H₄³⁺ as a rhombus: a two-sided bound from Temple's inequality, with the next level bounded by Sturmians

An electron moves around these fixed nuclei, with positions (x, y, z) in bohr:
  1: charge 1 at (0.87, 0, 0)
  2: charge 1 at (−0.87, 0, 0)
  3: charge 1 at (0, 0.5, 0)
  4: charge 1 at (0, −0.5, 0)
E is the ground-state energy. In atomic units, without the constant repulsion between the nuclei, H = −∇²/2 + V, where V is the sum over the nuclei of −(charge)/(distance from the nucleus). Write Δ for ∇².
A variational calculation with many Gaussians gives E ≈ −3.4669 (computed). It guides the search, but the proof does not rely on it. The task is to bound E from both sides, without a basis set. Proved bounds are rounded outwards at each step, and the window comes from the printed bounds.

Let E₁ be the next level among states that are even in x, y and z, as the lowest one is. On these states (H − E)(H − E₁) ≥ 0, as no level lies between. For a trial state with mean ⟨H⟩ < E₁ and variance σ² = ⟨H²⟩ − ⟨H⟩², that gives
  ⟨H⟩ − σ²/(E₁ − ⟨H⟩) ≤ E ≤ ⟨H⟩ (Temple's inequality).
E₁ may be replaced by a proved lower bound that is still above ⟨H⟩, but not by a variational estimate, which is too high. So first bound E₁ from below.

Let T = (k² − ∇²)/2. By the Birman–Schwinger principle, H has as many levels below −k²/2 as −kT⁻¹V has eigenvalues above k. For one nucleus of charge Z, that operator's eigenvalues are Z/n, and its eigenfunctions are the Sturmians of shell n, which are hydrogen-like orbitals that all have the exponent k. Keep the shells n ≤ N on each nucleus, and raise its other eigenvalues to Z/(N + 1). In the inner product ⟨f|T|g⟩, that gives
  −kT⁻¹V ≤ C + F,
where the number C is the sum of Z/(N + 1) over the nuclei, and F is the sum of Z(1/n − 1/(N + 1)) times the projection on each shell that is kept. F has finite rank, so its eigenvalues are those of a small matrix of the Sturmians' overlaps. These are polynomials times exponentials, such as (1 + kR) exp(−kR) for two 1s Sturmians a distance R apart. If C plus F's second largest eigenvalue on these states is at most k, then E₁ ≥ −k²/2. Each step tries one more shell on each group of nuclei, up to N = 3, and keeps the best if it gains enough. Here are the smallest such k, rounded up, as shells are added, where N is listed for the groups of nuclei {1, 2} and {3, 4}:
  N | size of the matrix | C | k | F's two largest eigenvalues | −k²/2, rounded down
  1, 1 | 2 | 2.000 | 2.27 | 0.950, 0.267 | −2.6
  2, 1 | 4 | 1.667 | 2.04 | 1.288, 0.373 | −2.1
  1, 2 | 4 | 1.667 | 2 | 1.346, 0.328 | −2.0 (kept)
  2, 2 | 6 | 1.333 | 1.72 | 1.758, 0.380 | −1.5 (kept)
  1, 3 | 8 | 1.500 | 1.93 | 1.535, 0.428 | −1.9
  3, 2 | 10 | 1.167 | 1.65 | 1.955, 0.479 | −1.4 (kept)
  2, 3 | 10 | 1.167 | 1.68 | 1.942, 0.510 | −1.5
One more step, not shown, raises the bound by less than 5% of its distance from the computed E, so it is not kept. At k = 1.65, the condition was verified in interval arithmetic, which proves E₁ ≥ −1.4.

Terms that are alike share a coefficient, and are written as sums:
  Σ is over all the nuclei
  Σ_A is over nuclei 1 and 2
  Σ_B is over nuclei 3 and 4
  Σ_K is over the pairs (1, 3), (1, 4), (2, 3) and (2, 4), 1.0 apart
  Σ_L is over the pair (3, 4), 1.0 apart
  Σ_T is over the triples (1, 3, 4) and (2, 3, 4)
Inside a sum, a, b and d are the electron's distances from the first, second and third nucleus. So |∇a| = 1 and Δa = 2/a, and c = ∇a·∇b is the cosine of the angle between the directions to the two nuclei. Also r² = x² + y² + z².

Now take ψ = P, with P a combination of Slater-like functions, so that Hψ = VP − ΔP/2. The variance is the mean square of Hψ/ψ − ⟨H⟩, the deviation of the local energy. The tables of regions show where that is large, but do not steer the search. Each round scans a fixed list of functions, with exponents and constants sized from the variational calculation, skipping any that are nearly combinations of those in use. Of the candidates that do not raise ⟨H⟩ too far, it keeps the one that gives the least σ². The others shown are sampled afterwards, favouring a low σ² or ⟨H⟩ but leaving out near-ties with the one kept. These rounds are only computed, and the last state is then treated rigorously.

Using the computed E, draw an exponent at random near 0.9√(−2E), and round it. Start with equal orbitals on all the nuclei, P = Σ(exp(−2.5a)).
Then ⟨H⟩ ≈ −3.29 and σ² ≈ 4.6. Temple's correction is about 4.6/1.9 ≈ 2.4.

Round 1. The variance comes from these regions:
  region | probability | share of σ² | mean deviation there
  within 0.3 of nucleus 1 or 2 | 7% | 49% | 3
  within 0.3 of nucleus 3 or 4 | 9% | 38% | 2.3
  in between | 75% | 12% | −0.5
  over 1 from every nucleus | 9% | 1% | −0.5
Some of the candidates have these Laplacians:
  f = Σ_L((a + b)² exp(−1.25a − 1.25b)), Δf = Σ_L((4(a + b)/a − 2.5(a + b)²/a + 4(a + b)/b − 2.5(a + b)²/b + 4(1 + c) − 10(1 + c)(a + b) + 3.125(1 + c)(a + b)²) exp(−1.25a − 1.25b)).
  f = exp(−2.5√(2 + r²)), Δf = (6.25r²/(2 + r²) + 2.5r²/((2 + r²)√(2 + r²)) − 7.5/√(2 + r²)) exp(−2.5√(2 + r²)).
  f = exp(−2.5√(0.5 + r²)), Δf = (6.25r²/(0.5 + r²) + 2.5r²/((0.5 + r²)√(0.5 + r²)) − 7.5/√(0.5 + r²)) exp(−2.5√(0.5 + r²)).
  f = Σ_A(a exp(−6a)), Δf = Σ_A((2/a − 24 + 36a) exp(−6a)).
  f = Σ_A(exp(−6a)), Δf = Σ_A((36 − 12/a) exp(−6a)).
  f = Σ_K(exp(−2.5a)/(2 + b)), Δf = Σ_K((−5/(a(2 + b)) + 6.25/(2 + b) − 2/(b(2 + b)²) + 5c/(2 + b)² + 2/(2 + b)³) exp(−2.5a)).
With the coefficients that minimize σ² for each of the 90 candidates, the results include:
  function | its coefficient | ⟨H⟩ | σ²
  Σ_L((a + b)² exp(−1.25a − 1.25b)) | 1.7 | −3.181 | 0.852
  exp(−2.5√(2 + r²)) | 51 | −3.428 | 0.178
  exp(−2.5√(0.5 + r²)) | 11 | −3.454 | 0.173
  Σ_T(exp(−0.84a − 0.84b − 0.84d)) | 13 | −3.448 | 0.109
  Σ_A(a exp(−6a)) | 1.5 | −3.246 | 3.72
  Σ_A(exp(−6a)) | −0.34 | −3.344 | 2.64
  Σ_K(exp(−2.5a)/(2 + b)) | −0.34 | −3.309 | 4.48
Keep Σ_T(exp(−0.84a − 0.84b − 0.84d)). Rounded, P = Σ(exp(−2.5a)) + 13 Σ_T(exp(−0.84a − 0.84b − 0.84d)).
Then ⟨H⟩ ≈ −3.448 and σ² ≈ 0.11. Temple's correction is about 0.11/2.0 ≈ 0.055.

Round 2. The variance comes from these regions:
  region | probability | share of σ² | mean deviation there
  within 0.3 of nucleus 1 or 2 | 4% | 4% | 0.15
  within 0.3 of nucleus 3 or 4 | 8% | 21% | 0.3
  in between | 79% | 69% | −0.01
  over 1 from every nucleus | 9% | 6% | −0.27
Some of the candidates have these Laplacians:
  f = Σ_L((a + b) exp(−1.25a − 1.25b)), Δf = Σ_L((2/a − 2.5(a + b)/a + 2/b − 2.5(a + b)/b − 5(1 + c) + 3.125(1 + c)(a + b)) exp(−1.25a − 1.25b)).
  f = Σ_K((a + b) exp(−1.25a − 1.25b)), Δf = Σ_K((2/a − 2.5(a + b)/a + 2/b − 2.5(a + b)/b − 5(1 + c) + 3.125(1 + c)(a + b)) exp(−1.25a − 1.25b)).
  f = Σ_B(a² exp(−4a)), Δf = Σ_B((6 − 24a + 16a²) exp(−4a)).
  f = Σ_A(exp(−2.5a)), Δf = Σ_A((6.25 − 5/a) exp(−2.5a)).
With the coefficients that minimize σ² for each of the 89 candidates, the results include:
  function | its coefficient | ⟨H⟩ | σ²
  Σ_L((a + b) exp(−1.25a − 1.25b)) | 3.4 | −3.4654 | 0.00819
  Σ_K((a + b) exp(−1.25a − 1.25b)) | 0.92 | −3.4643 | 0.0150
  Σ_B(a² exp(−4a)) | 4.1 | −3.4569 | 0.0742
  Σ_A(exp(−2.5a)) | no gain (meaning under about 1%)
Keep Σ_L((a + b) exp(−1.25a − 1.25b)). Rounded, P = Σ(exp(−2.5a)) + 7 Σ_T(exp(−0.84a − 0.84b − 0.84d)) + 3.4 Σ_L((a + b) exp(−1.25a − 1.25b)).
Then ⟨H⟩ ≈ −3.4654 and σ² ≈ 0.0082. Temple's correction is about 0.0082/2.1 ≈ 0.0039.

Round 3. The variance comes from these regions:
  region | probability | share of σ² | mean deviation there
  within 0.3 of nucleus 1 or 2 | 4% | 26% | −0.12
  within 0.3 of nucleus 3 or 4 | 7% | 3% | 0.01
  in between | 77% | 50% | −0.01
  over 1 from every nucleus | 12% | 21% | 0.11
Some of the candidates have these Laplacians:
  f = Σ_K(exp(−1.25a − 2.5b)), Δf = Σ_K((−2.5/a − 5/b + 1.5625(5 + 4c)) exp(−1.25a − 2.5b)).
  f = x² exp(−4√(0.5 + r²)), Δf = (2 + 16r²x²/(0.5 + r²) + 4r²x²/((0.5 + r²)√(0.5 + r²)) − 28x²/√(0.5 + r²)) exp(−4√(0.5 + r²)).
  f = Σ_K(exp(−2a − 0.5b)), Δf = Σ_K((−4/a − 1/b + 4.25 + 2c) exp(−2a − 0.5b)).
  f = Σ_K(ab exp(−2a − 2b)), Δf = Σ_K((2a/b + 2b/a − 8a − 8b + 2c + 8ab − 4ac − 4bc + 8abc) exp(−2a − 2b)).
  f = Σ_A(a exp(−4a)), Δf = Σ_A((2/a − 16 + 16a) exp(−4a)).
With the coefficients that minimize σ² for each of the 88 candidates, the results include:
  function | its coefficient | ⟨H⟩ | σ²
  Σ_K(exp(−1.25a − 2.5b)) | no gain
  x² exp(−4√(0.5 + r²)) | 9.2 | −3.46612 | 0.00522
  Σ_K(exp(−2a − 0.5b)) | 0.069 | −3.46561 | 0.00775
  Σ_K(ab exp(−2a − 2b)) | 1.8 | −3.46672 | 0.00316
  Σ_K((a + b) exp(−1.25a − 1.25b)) | 0.22 | −3.46555 | 0.00747
  Σ_A(a exp(−4a)) | 0.43 | −3.46606 | 0.00447
Keep Σ_K(ab exp(−2a − 2b)). Rounded, P = Σ(exp(−2.5a)) + 5.1 Σ_T(exp(−0.84a − 0.84b − 0.84d)) + 1.8 Σ_L((a + b) exp(−1.25a − 1.25b)) + 1.8 Σ_K(ab exp(−2a − 2b)).
Then ⟨H⟩ ≈ −3.4667 and σ² ≈ 0.0032. Temple's correction is about 0.0032/2.1 ≈ 0.0015.
One more round finds a smaller σ², but it is below the search's preset floor on σ², so that state is not kept, and the search stops.

For the last state kept, integration with interval arithmetic on boxes, with separate bounds at the nuclei and far away, gives −3.46686 ≤ ⟨H⟩ ≤ −3.46660 and σ² ≤ 0.00325. Temple's correction is at most 0.00325/2.06 ≤ 0.00158, which proves −3.46844 ≤ E ≤ −3.46660, a window of 0.0018.